A particle in a convex heptagon

The vertices are A(1, 0), B(3, 0), C(4, 1), D(3, 2), E(1, 3), F(0, 2) and G(0, 1). Bound the lowest eigenvalue λ of the continuum −∇² with hard walls.

Bounds are rounded outwards (lower ones down, upper ones up), and mean energies are rounded up. Gaps and errors come from the printed bounds.

Each side has a linear function d that vanishes on it, and a point's distance from it is d/|∇d|.

side | function | length | value at (3/2, 3/2) | length/distance
AB | d₁ = y | 2 | 3/2 | 4/3
BC | d₂ = y + 3 − x | √2 | 3 | 2/3
CD | d₃ = 5 − x − y | √2 | 2 | 1
DE | d₄ = 7 − x − 2y | √5 | 5/2 | 2
EF | d₅ = x + 2 − y | √2 | 2 | 1
FG | d₆ = x | 1 | 3/2 | 2/3
GA | d₇ = x + y − 1 | √2 | 2 | 1

The area is S = 8, the perimeter P = 10.893, and the last column adds up to Q = 7.6667. As d₁ + d₄ + d₇ = 6, the inradius is R ≤ 6/(1 + √5 + √2) ≤ 1.291. With j = 2.4048255… the first zero of J₀, the classical inequalities for convex regions give:

name | inequality | bound
Hersch | λ ≥ (π/2R)² | 1.480
Makai | λ ≥ (πP/4S)² | 1.143
Faber–Krahn | λ ≥ πj²/S | 2.271
Pólya–Szegő | λ ≤ j²Q/2S | 2.772
Pólya | λ ≤ (πP/2S)² | 4.575

Next, |∇ψ|² = (5/32)(∂xψ + 2∂yψ)² + (7/96)(3∂xψ − 2∂yψ)² + (1/48)(3∂xψ + 2∂yψ)². The longest chords in these directions are (6/5)×(1, 2) (between A and (11/5, 12/5)), 1×(3, −2) (between F and B) and (4/5)×(3, 2) (between D and (3/5, 2/5)). On a chord t×v, the squared derivative along v costs at least π²/t², so λ ≥ π²(125/1152 + 7/96 + 25/768) ≥ 2.111.

Barta's bound is the infimum of −∇²φ/φ for a positive φ. With φ = d₁^0.3 d₂^0.8 d₃^0.3 d₄^0.7 d₅^0.8 d₆^0.3 d₇^0.8 that ratio is

0.21/d₁² + 0.32/d₂² + 0.42/d₃² + 1.05/d₄² + 0.32/d₅² + 0.21/d₆² + 0.32/d₇² − 0.48/(d₁d₂) + 0.18/(d₁d₃) + 0.84/(d₁d₄) + 0.48/(d₁d₅) − 0.48/(d₁d₇) + 1.12/(d₂d₄) + 2.56/(d₂d₅) + 0.48/(d₂d₆) − 1.26/(d₃d₄) + 0.18/(d₃d₆) + 0.96/(d₃d₇) − 1.12/(d₄d₅) + 0.42/(d₄d₆) + 3.36/(d₄d₇) − 0.48/(d₅d₆) − 0.48/(d₆d₇).

Exact Bernstein coefficients on 15 triangles show it to be at least 1.74. At (1.5, 1.2), where d = (1.2, 2.7, 2.3, 3.1, 2.3, 1.5, 1.7), it is 1.753. This bound is below Faber–Krahn's.

Crouzeix–Raviart elements prove λ₂ ≥ 5.08, so Temple's bound is mean − variance/(5.08 − mean). The trial states are d₁d₂d₃d₄d₅d₆d₇ times a polynomial. The mean energy and variance below belong to the polynomial that is best for Temple, and Rayleigh's upper bound has its own.

degree | terms | mean | variance | Temple | Rayleigh | gap/Rayleigh | time
0 | 1 | 2.745 | 5.045 | 0.584 | 2.745 | 79% | 10 ms
1 | 3 | 2.723 | 4.316 | 0.891 | 2.697 | 67% | 10 ms
2 | 6 | 2.655 | 3.384 | 1.259 | 2.579 | 51% | 10 ms
4 | 15 | 2.644 | 2.441 | 1.641 | 2.544 | 35% | 20 ms
6 | 28 | 2.6663 | 1.906 | 1.876 | 2.535 | 26% | 40 ms
8 | 45 | 2.6892 | 1.62 | 2.011 | 2.5305 | 21% | 60 ms

Lehmann–Goerisch with 681 quintic finite-element functions gives 2.527003 ≤ λ ≤ 2.527011. Measured from the latter, Temple's error at degree 8 is about 150 times Rayleigh's. At D, with 161.6°, ψ grows as r^1.11, but these polynomials as r².